A one-dimensional cluster A₃BC with contact forces

The real line holds three bosons A of mass 5, one particle B of mass 1 and one particle C of mass 5. H = Σpᵢ²/2mᵢ + Σgᵢⱼδ(xᵢ − xⱼ) over ten pairs (ħ = 1), where g(AA) = −1, g(AB) = −1, g(AC) = −1 and g(BC) = 1. Is A₃BC stable, and where is the bottom E of its spectrum?

Decimal bounds, including those on the margin of stability, are rounded outwards (lower ones down, upper ones up). Percentages come from the printed bounds.

A pair of reduced mass μ has the cusp exp(−κ|x|), with κ = −μg: κ(AA) = 1 × 5/2 = 5/2, κ(AB) = 1 × 5/6 = 5/6, κ(AC) = 1 × 5/2 = 5/2 and κ(BC) = −1 × 5/6 = −5/6. So A₂ is bound at −½ × 5/2 × 1 = −5/4, AB is bound at −½ × 5/6 × 1 = −5/12 and AC is bound at −½ × 5/2 × 1 = −5/4.

Hall–Post: the internal kinetic energy is the sum of the pairs' relative ones with weights (mᵢ + mⱼ)/21, and each weight divides that pair's energy. Dropping the BC repulsion leaves E ≥ −3 × (5/4)/(10/21) − 3 × (5/12)/(2/7) − 3 × (5/4)/(10/21) = −161/8 = −20.1250.

Barta: E is at least the least Hψ/ψ of any positive ψ. The product ψ of the ten cusps cancels every δ, and decays in each gap at the rate a = Σκ of the pairs spanning it. With vᵢ = −∂ᵢ ln ψ/mᵢ, the ten orderings up to reflection have
ordering | a | v | Hψ/ψ = −Σ½mv² | probability
AAABC | 25/3, 35/3, 10, 20/3 | −5/3, −2/3, 1/3, 10/3, 4/3 | −55/3 | 25/692
AAACB | 25/3, 35/3, 10, 5/3 | −5/3, −2/3, 1/3, 5/3, 5/3 | −50/3 | 25/173
AABAC | 25/3, 35/3, 10, 20/3 | −5/3, −2/3, 5/3, 2/3, 4/3 | −15 | 25/692
AABCA | 25/3, 35/3, 10, 25/3 | −5/3, −2/3, 5/3, 1/3, 5/3 | −50/3 | 5/173
AACAB | 25/3, 35/3, 25/3, 5/3 | −5/3, −2/3, 2/3, 4/3, 5/3 | −15 | 30/173
AACBA | 25/3, 35/3, 25/3, 25/3 | −5/3, −2/3, 2/3, 0, 5/3 | −145/9 | 6/173
ABAAC | 25/3, 25/3, 10, 20/3 | −5/3, 0, −1/3, 2/3, 4/3 | −115/9 | 35/692
ABACA | 25/3, 25/3, 10, 25/3 | −5/3, 0, −1/3, 1/3, 5/3 | −130/9 | 7/173
ACAAB | 25/3, 10, 25/3, 5/3 | −5/3, −1/3, 1/3, 4/3, 5/3 | −40/3 | 35/173
BAAAC | 5/3, 25/3, 10, 20/3 | −5/3, −4/3, −1/3, 2/3, 4/3 | −35/3 | 175/692
The least value, in AAABC, proves E ≥ −55/3 ≥ −18.3334. The probabilities go as 1/Πa, and averaging gives E ≤ −2445/173 ≤ −14.1329.

The v need not be a gradient. Squaring ∂ᵢ + mᵢvᵢ proves E ≥ −max Σ½mv² whenever the separation speeds of two neighbours, before and after their exchange, add up to at least −2g: 2 for AA, 2 for AB, 2 for AC and −2 for BC. The optimum rounds to this, with v reversed and negated in mirror images.
ordering | v | Σ½mv²
AAABC | −1.54, −0.54, 0.46, 2.98, 1.04 | 14.3312
AAACB | −1.59, −0.59, 0.41, 1.5, 1.44 | 14.27255
AABAC | −1.64, −0.64, 1.18, 0.66, 1.38 | 14.2942
AABCA | −1.56, −0.56, 1.57, 0.27, 1.55 | 14.28895
AACAB | −1.61, −0.61, 0.47, 1.38, 1.76 | 14.27255
AACBA | −1.59, −0.59, 0.64, −0.06, 1.56 | 14.3003
ABAAC | −1.72, −0.5, −0.32, 0.68, 1.46 | 14.262
ABACA | −1.66, −0.22, −0.35, 0.42, 1.64 | 14.38445
ACAAB | −1.62, −0.53, 0.39, 1.39, 1.95 | 14.375
BAAAC | −2.15, −1.37, −0.37, 0.63, 1.54 | 14.267
In BAAAC, for instance, BA has 0.78 + 1.22 = 2 with ABAAC, AA has 2 × 1 = 2 and AC has 0.91 + 1.09 = 2 with BAACA. Hence E ≥ −14.38445.

For an upper bound, let the rate in a gap depend freely on the two groups that it separates: a = 8.2 for A–A₂BC, 1.8 for B–A₃C, 7.1 for C–A₃B, 11.4 for A₂–ABC, 8.6 for AB–A₂C, 10.3 for AC–A₂B and 9.6 for BC–A₃.
ordering | probability | v | Σ½mv² | contacts Σga
AAABC | 0.0402 | −1.64, −0.64, 0.36, 2.5, 1.42 | 16.24 | −8.2 − 11.4 − 9.6 + 7.1 = −22.1
AAACB | 0.1587 | −1.64, −0.64, 0.36, 1.56, 1.8 | 15.78 | −8.2 − 11.4 − 9.6 + 1.8 = −27.4
AABAC | 0.0375 | −1.64, −0.64, 1.1, 0.64, 1.42 | 14.42 | −8.2 − 11.4 − 10.3 − 7.1 = −37
AABCA | 0.0325 | −1.64, −0.64, 1.1, 0.42, 1.64 | 15.52 | −8.2 − 11.4 + 10.3 − 8.2 = −17.5
AACAB | 0.1771 | −1.64, −0.64, 0.56, 1.36, 1.8 | 14.78 | −8.2 − 11.4 − 8.6 − 1.8 = −30
AACBA | 0.0389 | −1.64, −0.64, 0.56, 0.4, 1.64 | 15.34 | −8.2 − 11.4 + 8.6 − 8.2 = −19.2
ABAAC | 0.0497 | −1.64, −0.4, −0.34, 0.64, 1.42 | 13.16 | −8.2 − 8.6 − 10.3 − 7.1 = −34.2
ABACA | 0.0430 | −1.64, −0.4, −0.34, 0.42, 1.64 | 14.26 | −8.2 − 8.6 − 10.3 − 8.2 = −35.3
ACAAB | 0.1960 | −1.64, −0.42, 0.34, 1.36, 1.8 | 13.70 | −8.2 − 10.3 − 8.6 − 1.8 = −28.9
BAAAC | 0.2264 | −1.8, −1.36, −0.34, 0.64, 1.42 | 12.60 | −1.8 − 8.6 − 10.3 − 7.1 = −27.8
The unrounded entries give E ≤ −14.2107, and sums of 3, 8 and 24 such functions, with identical particles told apart and then symmetrized, give −14.2238, −14.2465 and −14.2511 (2.4 s).

Against E ≤ −14.2511, relative gaps are 41% for Hall–Post, 29% for Barta and 0.35% for the unrounded v, whose bound is −14.3004 (30 ms). Dropping the BC repulsion lowers that to −15.715. Uncertified, the optimum's multipliers (and the trial state) give probability 0.196 (0.210) to BAAAC, 0.187 (0.192) to ACAAB and 0.182 (0.181) to AACAB, the trial state's three likeliest orderings, while ⟨δ⟩ is 4.24 (4.23) for AA, 1.55 (1.54) for AB, 4.13 (4.13) for AC and 1.15 (1.21) for BC.

The same bound on the fragments gives thresholds of −25/2 for B + A₃C, at least −8.0145 for C + A₃B, at least −5.6326 for A + A₂BC, −65/12 for AB + A₂C, −5 for BC + A₃, at least −3.9224 for AC + A₂B and at least −2.6059 for A₂ + ABC. So A₃BC is stable, by at least 1.7511 and at most 1.8004, against B + A₃C.